An exciton in a square quantum well in a magnetic field

An electron and a hole with m_h/m_e = 3 lie between hard walls at z = 0 and 1. With p their relative momentum in the plane and r their distance, H = ½(p + A)² − 0.375∂²/∂z_e² − 0.125∂²/∂z_h² − 1/r, and A = 0.25(−y, x), in effective atomic units. In the continuum, enclose E, the lowest level with L_z = 0 that is even about the midplane, measured from ½π² + 0.25.

Bounds are rounded outwards (lower ones down, upper ones up), with the costs Δ rounded down, and θ and the lowest K up. Percentages come from the printed bounds, and the one after “at most” is rounded up.

With ρ the distance in the plane, 1/r ≤ 1/ρ, and dropping the diamagnetic term gives the two-dimensional level n = 1/2, E ≥ −2 − 0.25, the last term being B(L_z − 1)/2.

Subband n is sin(nπz). The next six pairs of electron and hole subbands of even parity, (1, 3), (2, 2), (1, 5), (2, 4), (3, 1) and (3, 3), cost 2, 3, 6, 6, 6 and 8 times ½π² more than the lowest, or at least Δ = 9.86, 14.8, 29.6, 29.6, 29.6 and 39.4. Hydrogen's ground state and the diamagnetic inequality give ⟨1/r⟩ ≤ √(2⟨K⟩) for the whole kinetic energy K. The ratio of that bound to K's excess over the threshold falls as K grows. So in the higher subbands it is greatest at their lowest K, about 15.1, where it's √30.2/9.86 ≤ θ = 0.56. So 0.44Δ is left after the attraction. Let V(ρ) be the elements of 1/r from the lowest subband, with V₁ the diagonal one. Keeping that subband alone, the planar well of depth V₁ bounds E from above. Completing a square with each higher subband's remaining cost gives the deeper well W = V₁ + ΣV²/(0.44Δ), which bounds it from below. The table shows three of the V. Its W sums five, unrounded, and charges the rest of the variance to the sixth Δ.
ρ | 1/ρ | V₁ | V to (1, 3) | V to (2, 2) | V to (1, 5) | variance of 1/r | W | 0.7/ρ + 0.46 + 0.03125ρ²
0.04 | 25.0 | 8.02 | −1.7 | 3.2 | −0.034 | 41 | 11.9 | 18.0
0.06 | 16.7 | 6.84 | −1.3 | 2.5 | −0.034 | 20 | 8.89 | 12.1
0.09 | 11.1 | 5.70 | −0.95 | 1.8 | −0.032 | 8.5 | 6.67 | 8.24
0.1 | 10.0 | 5.41 | −0.87 | 1.6 | −0.032 | 6.7 | 6.19 | 7.46
0.2 | 5.00 | 3.63 | −0.40 | 0.73 | −0.025 | 1.1 | 3.77 | 3.96
0.3 | 3.33 | 2.73 | −0.22 | 0.39 | −0.018 | 0.28 | 2.77 | 2.80
0.5 | 2.00 | 1.82 | −0.082 | 0.14 | −0.0097 | 0.036 | 1.82 | 1.87
0.8 | 1.25 | 1.20 | −0.028 | 0.048 | −0.0040 | 0.0039 | 1.20 | 1.36
1 | 1.00 | 0.971 | −0.015 | 0.027 | −0.0024 | 0.0012 | 0.971 | 1.19
2 | 0.500 | 0.496 | −0.0022 | 0.0038 | −4.0e-4 | 2.5e-5 | 0.496 | 0.935
The last column is proved to exceed W, so E ≥ −0.25 − 0.46 − 0.7²/(2·0.5²) ≥ −1.69. The mean squared separation along z is 1·(1/6 − 1/π²) ≈ 0.0653, so far out V₁ ≈ 1/ρ − 0.0327/ρ³.

Fine staircases put V₁'s level between −1.281 and −1.274, so E ≤ −1.274. All the V² add up to the variance of 1/r in the lowest subband, so W's sum can stop after a few terms, with the remainder charged to the next Δ:
terms | next Δ | lower | gap/binding | seconds
0 | 9.86 | −1.575 | 24% | 0.6
1 | 14.8 | −1.465 | 15% | 0.5
2 | 29.6 | −1.398 | 9.7% | 0.5
3 | 29.6 | −1.398 | 9.7% | 0.5
5 | 39.4 | −1.385 | 8.7% | 0.5
So one subband misses at most 8.8% of the binding energy, which is taken at the upper bound. The staircases' own error is 6.3% of the last gap.

The one-subband state has ⟨ρ⟩ ≈ 0.775 and ⟨V₁⟩ ≈ 1.76, and ⟨V²⟩/Δ is 0.071/9.86 ≈ 0.0072 for (1, 3), 0.25/14.8 ≈ 0.017 for (2, 2), 1.5e-4/29.6 ≈ 5.1e-6 for (1, 5), 0.026/29.6 ≈ 8.8e-4 for (2, 4) and 0.071/29.6 ≈ 0.0024 for (3, 1) (uncertified).

Scaling the width, with each E measured from its own subband:
width | θ | lower | upper | gap/binding
0.3 | 0.17 | −1.7305 | −1.7182 | 0.72%
0.6 | 0.34 | −1.5106 | −1.4741 | 2.5%
0.8 | 0.45 | −1.4268 | −1.3629 | 4.7%
1 | 0.56 | −1.385 | −1.274 | 8.7%
1.2 | 0.68 | −1.410 | −1.202 | 17%